Boundary terms in a cluster bound for the Hubbard model on the triangular lattice at n = 11/8

Spin-½ electrons move on an infinite two-dimensional lattice. The bond vectors, in the lattice basis, are (1,0), (0,1), (1,1). Each site has six bonds.

  H = −Σ_bonds t T_ij + Σ_sites U d_i,

with T_ij = Σ_σ (c†_iσ c_jσ + h.c.), n_i = n_i↑ + n_i↓ and d_i = n_i↑ n_i↓. Here t = 1 and U = 10. There are n = 11/8 electrons per site, and e is the ground-state energy per site.

Take the cluster 00 01 10 11, with sites numbered 1 to 4 in that order. Sites are named by position, so 10 is the site at (1,0). Which equalities between the means of equivalent operators raise its lower bound on e most, once the weights of H's own terms are optimized?

Bounds are rounded outwards (lower ones down, upper ones up). Gaps and percentages come from the printed numbers.

Averaging a ground state over the lattice's symmetries keeps its energy and gives equivalent terms equal means. So if a cluster operator h has the same total coefficient, for each type of term, as one cell of H − μ Σ n_i, then e − 1.375μ = ⟨h⟩, which is at least the lowest level λ of h over all sectors of particle number and Sᶻ. Each bound has its own best μ, and a cluster's means refer to a mixture of the lowest states of h with the right density. The cluster has the bonds 12 13 14 24 34. Equal weights give
  h = −0.6(T_12 + T_13 + T_14 + T_24 + T_34) + 2.5(d_1 + d_2 + d_3 + d_4) − μ[0.25(n_1 + n_2 + n_3 + n_4)],
and e ≥ 2.0393 at μ ≈ 10.96. The largest sector has 36 states. Some of the means that should agree are (uncertified)
  T_12 0.823, T_14 −0.087.
The optimized weights, at μ = 11.45, round to
  h = −2.2(T_12 + T_13 + T_24 + T_34)/4 − 0.8 T_14 + 5.06(d_1 + d_4)/2 + 4.94(d_2 + d_3)/2 − 6.24(n_1 + n_4)/2 − 5.21(n_2 + n_3)/2.
With 0, 1, 2, … electrons the lowest levels are about 0.00, −4.54, −8.55, −10.94, −12.66, −13.613, −13.614, −13.40, −12.90. The proved minimum gives e ≥ −13.6139 + 11.45 × 1.375 ≥ 2.1298. A separate certificate, not shown, has less rounded coefficients, and its own minimum over all particle numbers gives 2.1306.

Upper bounds come from trial states. Uncorrelated sites, filled at random so as to minimize just the on-site terms, have energy 3.75. A Hartree–Fock state (local spins up to 0.31, a net spin of 0.31 per site) gives e ≤ 2.7203. Separate strips holding 5/6 of the bonds, in matrix-product states of bond dimension 50, give e ≤ 2.8200. A gap is the distance from a lower bound to 2.7203, relative to the energy 3.75 − 2.7203 = 1.0297 gained over the uncorrelated sites.

If operators F and G are equivalent in the lattice, a multiple of F − G may be added to h, and the best one forces ⟨F⟩ = ⟨G⟩. Below, operators are averaged over the permutations generated by (2 3) and (1 4). We write S_i for the spin at i, X_ij = Σ_σ (c†_iσ c_jσ + h.c.) n_i,−σ, Y_ij = Σ_σ (c†_iσ c_jσ + h.c.)(n_i,−σ − n_j,−σ)², S_ij = ½ c†_i σ c_j + h.c. (σ being the Pauli matrices) and R_kij = c†_k↑ c†_k↓ (c_i↓ c_j↑ + c_j↓ c_i↑) + h.c. For the five types of operator whose means disagree most, among simple ones on up to three orbitals, imposing just the most violated relation gives
  Y_12 − Y_14, with mean 0.141: e ≥ 2.1744;
  n_2 S_1·S_4 − n_1 S_2·S_4, with mean 0.107: e ≥ 2.1623;
  X_14 − X_12, with mean 0.100: e ≥ 2.1737;
  S_1·S_4 − S_1·S_2, with mean 0.082: e ≥ 2.1796;
  d_1 d_2 − d_1 d_4, with mean 0.044: e ≥ 2.1524.
Each step below makes such trials and keeps the best, reoptimizing all coefficients. An arrow is a translation, and ~ another symmetry.
step | F | G | their sites | ⟨F⟩, ⟨G⟩ before | both after | lower bound | its rise as a share of the starting gap
1 | S_1·S_4 | S_1·S_2 | 00 11 ~ 00 01 | 0.056, −0.026 | −0.005 | 2.1796 | 8.3%
2 | S_1·S_24 | S_2·S_14 | 00 01 11 ~ 01 00 11 | −0.028, −0.102 | −0.048 | 2.2440 | 11%
3 | Y_12 | Y_14 | 00 01 ~ 00 11 | 0.130, 0.071 | 0.121 | 2.2524 | 1.4%
4 | d_1 d_4 | d_1 d_2 | 00 11 ~ 00 01 | 0.110, 0.076 | 0.100 | 2.2575 | 0.9%
5 | R_214 | R_124 | 01 00 11 ~ 00 01 11 | 0.040, 0.020 | 0.028 | 2.2625 | 0.8%
6 | X_14 | X_12 | 00 11 ~ 00 01 | 0.479, 0.475 | 0.477 | 2.2629 | 0.1%
7 | d_1 T_24 | d_2 T_14 | 00 01 11 ~ 01 00 11 | 0.110, 0.103 | 0.109 | 2.2629 | 0%

Optimizing the weights of H's terms imposes 3 relations and gives 2.1306. Whole families, with P_ij = c†_i↑ c†_i↓ c_j↓ c_j↑ + h.c., add to that:
family | more relations | lower bound | share of that gap closed
+ X_ij | 2 | 2.2150 | 14%
+ S_i·S_j | 1 | 2.1796 | 8.3%
+ Y_ij | 1 | 2.1744 | 7.4%
+ n_k S_i·S_j | 1 | 2.1623 | 5.4%
+ P_ij | 1 | 2.1619 | 5.3%
+ n_i d_j | 2 | 2.1593 | 4.9%
+ d_i d_j | 1 | 2.1524 | 3.7%
+ n_i n_j | 1 | 2.1481 | 3.0%
+ d_k T_ij | 1 | 2.1473 | 2.8%
+ n_k T_ij | 1 | 2.1465 | 2.7%
+ d_k S_i·S_j | 1 | 2.1419 | 1.9%
+ S_k·S_ij | 1 | 2.1325 | 0.3%
+ R_kij | 1 | 2.1319 | 0.2%
+ the families on up to two orbitals together | 9 | 2.2295 | 17%
+ the families on up to three orbitals together | 15 | 2.2660 | 23%
The first eight families' largest mismatches at the optimized weights are X_14 0.588 against X_12 0.488; S_1·S_4 0.056 against S_1·S_2 −0.026; Y_12 0.137 against Y_14 −0.004; n_2 S_1·S_4 0.093 against n_1 S_2·S_4 −0.014; P_12 0.010 against P_14 −0.010; n_2 d_1 0.473 against n_1 d_4 0.430; d_1 d_2 0.093 against d_1 d_4 0.049; n_1 n_2 1.829 against n_1 n_4 1.789.
The last row took 0.3 s from a warm start, and the seven chosen relations reach 98% of its gain over their starting point.

The gap 0.4543 of the best bound splits among the terms of H by the difference of their uncertified means:
term | coefficient per site | mean in the bound | in the best trial state | part of the gap
d_i | 10 | 0.3884 | 0.3750 | −0.134
T_ij | −3 | 0.5392 | 0.3432 | 0.588

Result: 2.2660 ≤ e ≤ 2.7203, a gap of 44%. The lower bound comes from adding the families on up to three orbitals together, by a separate certificate that is not shown.